Hydrogen in a lens-shaped cavity

Hard paraboloids keep an electron to r + z < 2 and r − z < 3, with H = −½∇² − 1/r, in atomic units. Enclose E, the lowest level with L_z = 2, in the 3D continuum.

Bounds are rounded outwards (lower ones down, upper ones up), as are the least and greatest ratios before they are added. Gaps come from the printed numbers.

The cavity runs from z = −1.5 to 1, so the free atom gives E ≥ −1/18. The ball of radius 1 about the nucleus fits inside, so a local-energy bound in it gives E ≤ 14.97. The ball of radius 2.5 contains the cavity, so a local-energy bound in it gives E ≥ 1.99598.

With ξ = r + z, η = r − z and ψ = (x + iy)² f(ξ)g(η), r(H − ε)ψ/ψ = α(ξ) + β(η) − 1, where
  αf = −ξf″ − 3f′ − ½εξf,
  βg = −ηg″ − 3g′ − ½εηg.
For positive f and g that vanish at the wall, min α + min β ≥ 1 proves E ≥ ε, and max α + max β ≤ 1 proves E ≤ ε, since (H − ε)ψ/ψ then has one sign (Barta). Put ξ = 2t in f and η = 3t in g, with derivatives in t from now on. When a quotient's numerator and denominator are expanded in t^j(1 − t)^(n − j), it is a weighted mean of the ratios of their coefficients.

At ε = 3.7:
  αf = −½t f″ − 1.5f′ − 3.7t f, and a finite α needs f″(1) = −3f′(1),
  f = (1 − t)(9 − 2t − 5t² + 2t³) = 9 − 11t − 3t² + 7t³ − 2t⁴,
  α = (16.5 − 4.8t − 16.6t² + 18.5t³ − 7.4t⁴)/(9 − 2t − 5t² + 2t³),
  with ratios 16.5/9 ≈ 1.833, 61.2/34 ≈ 1.800, 68/43 ≈ 1.581, 36.9/22 ≈ 1.677, 6.2/4 ≈ 1.550.
  6βg = −2t g″ − 6g′ − 33.3t g, and a finite β needs g″(1) = −3g′(1),
  g = (1 − t)(2 + 3t − 2t² − 2t³ + t⁴) = 2 + t − 5t² + 3t⁴ − t⁵,
  β = (−6 + 7.4t − 25.9t² − 3.4t³ + 66.6t⁴ − 33.3t⁵)/[6(2 + 3t − 2t² − 2t³ + t⁴)],
  with ratios −6/12 ≈ −0.500, −22.6/78 ≈ −0.290, −56.3/180 ≈ −0.313, −96.7/180 ≈ −0.537, −18.3/78 ≈ −0.235, 5.4/12 ≈ 0.450.
Since 1.55 − 0.54 > 1, E ≥ 3.7.

At ε = 4.4:
  αf = −½t f″ − 1.5f′ − 4.4t f,
  f = (1 − t)(4 − 3t² + t³) = 4 − 4t − 3t² + 4t³ − t⁴,
  α = (6 + 0.4t − 12t² + 13.2t³ − 4.4t⁴)/(4 − 3t² + t³),
  with ratios 6/4 ≈ 1.500, 24.4/16 ≈ 1.525, 25.2/21 ≈ 1.200, 14.4/11 ≈ 1.309, 3.2/2 ≈ 1.600.
  βg = −(1/3)t g″ − g′ − 6.6t g,
  g = (1 − t)(5 + 10t − 2t² − 13t³ + 6t⁴) = 5 + 5t − 12t² − 11t³ + 19t⁴ − 6t⁵,
  β = (−5 − 6t + 16t² − 56.8t³ + 85.8t⁴ − 39.6t⁵)/(5 + 10t − 2t² − 13t³ + 6t⁴),
  with ratios −5/5 ≈ −1.000, −31/35 ≈ −0.886, −58/88 ≈ −0.659, −94.8/91 ≈ −1.042, −28.8/39 ≈ −0.738, −5.6/6 ≈ −0.933.
Since 1.60 − 0.65 < 1, E ≤ 4.4.

Polynomials fitted to flatten α and β do better, and are checked exactly. Numerical solutions guide the fits and each ε. The ranges are taken at ε ≈ E, and gaps are relative to the rise 4.08 above the free level. Degree 2 gave no enclosure.
degree | range of α | range of β | lower | upper | relative gap | seconds
3 | 0.99 | 1.4 | 3.7 | 5.8 | 0.51 | 0.1
4 | 0.044 | 0.46 | 3.81 | 4.29 | 0.12 | 0.1
6 | 4.5e-4 | 0.018 | 4.012 | 4.029 | 0.0042 | 0.1
8 | 2.2e-6 | 3.5e-4 | 4.01994 | 4.02025 | 7.6e-5 | 0.1
11 | 7.7e-9 | 3.3e-8 | 4.020092173 | 4.020092209 | 8.8e-9 | 0.2
α and β approach the separation constants 1.562 and −0.562 (uncertified).

Varying the limit on r + z:
limit on r + z | lower | upper
1.4 | 5.831525 | 5.831526
1.8 | 4.497014 | 4.497015
2 | 4.020092 | 4.020093
2.8 | 2.775781 | 2.775782